Two unequal rooms joined by two doors

The hard box 0 < x < 5, 0 < y < 7 has a thin hard wall at x = 3, open for 0 < y < 1 and 2 < y < 6. Bound the lowest levels of the continuum −∇².

Bounds, including those on the lowest level's shift, are rounded outwards (lower ones down, upper ones up). Gaps, percentages and the shift come from the printed numbers.

Without the wall, the first levels are 74π²/1225 = 0.5962 and 149π²/1225 = 1.200. With the doors shut, the first is 58π²/441 = 1.298043. At energy E, the mode sin qy with q = mπ/7 has κ = √(q² − E), and with unit value at the wall and zero at both ends, its slope drops there by D = κ(coth 3κ + coth 2κ).

Weinstein's method lowers the levels by relaxing ψ = 0 on the wall to the single condition ∫gψ dy = 0. Take g = 3 on (1, 1.25), 3 on (1.25, 1.75), 12 on (1.75, 2), 11 on (6, 6.25) and 2 on (6.25, 7), so that G = ∫g sin qy dy = [3 cos(q) + 9 cos(7q/4) − 12 cos(2q) + 11 cos(6q) − 9 cos(25q/4) − 2 cos(7q)]/q. At E = 0.741:

m | κ | D | G | G²/D ≤
1 | 0.73456i | −0.4639 | 4.8335 | −50.36
2 | 0.2543 | 0.9380 | 2.632 | 7.39
3 | 1.035 | 2.108 | 7.023 | 23.40
4 | 1.5754 | 3.157 | −2.956 | 2.77
5 | 2.0723 | 4.146 | 1.019 | 0.26
6 | 2.5515 | 5.103 | −6.755 | 8.95
7 | 3.0214 | 6.043 | −0.637 | 0.07
8 | 3.4857 | 6.971 | −1.389 | 0.28
9 | 3.9464 | 7.893 | 1.753 | 0.39
10 | 4.4047 | 8.809 | 3.2243 | 1.19

The later terms add at most 5.46, for a total of at most −0.2. A negative total means that the constraint removes the one level below E, so λ₁ ≥ 0.741. From above, let ψ solve −∇²ψ = Eψ in each room. Across the doors it is piecewise linear, with 0 at the ends and 0 at 0.5, 4 at 2.5, 6 at 4 and 3 at 5.5. Its transform is F = [−8 sin(2q) + 20/3 sin(5q/2) + 10/3 sin(4q) + 4 sin(11q/2) − 6 sin(6q)]/q². At E = 0.768:

m | κ | D | F | F²D ≤
1 | 0.75271i | −0.5686 | 14.359 | −117.2
2 | 0.1941 | 0.8951 | −4.024 | 14.5
3 | 1.0221 | 2.084 | −5.410 | 61.0
4 | 1.567 | 3.140 | 1.146 | 4.2
5 | 2.066 | 4.133 | −0.098 | 0.1
6 | 2.5462 | 5.093 | 1.6036 | 13.1
7 | 3.017 | 6.034 | 0.270 | 0.5
8 | 3.482 | 6.964 | 0.032 | 0.1
9 | 3.943 | 7.886 | −0.588 | 2.8
10 | 4.4016 | 8.803 | −1.001 | 8.9

The later terms add at most 11.5, for a total of at most −0.5. This has the sign of ∫|∇ψ|² − Eψ², so λ₁ ≤ 0.768. With several functions of each kind the sums become matrices, whose negative eigenvalues count the levels. The first row below starts afresh, with a constant g on each piece of wall and a single hat function in each door, and later rows subdivide these, most finely near the wall's tips.

functions g, ψ | λ₁ | λ₂ | λ₃ | λ₄ | λ₁'s gap/shift | time
2, 2 | 0.720 to 0.817 | 1.56 to 1.75 | 1.83 to 1.98 | 2.45 to 2.88 | 18% | 70 ms
7, 7 | 0.742 to 0.760 | 1.596 to 1.639 | 1.848 to 1.869 | 2.513 to 2.599 | 3.3% | 0.1 s
14, 16 | 0.7471 to 0.7513 | 1.604 to 1.613 | 1.852 to 1.856 | 2.523 to 2.537 | 0.77% | 0.2 s
31, 33 | 0.74864 to 0.74906 | 1.606 to 1.608 | 1.853 to 1.854 | 2.526 to 2.529 | 0.077% | 0.4 s

The shift of λ₁ from the shut room is 0.5489 to 0.5495, and the table divides by the first. That is 78% of what removing the wall would give, with 71% of it open.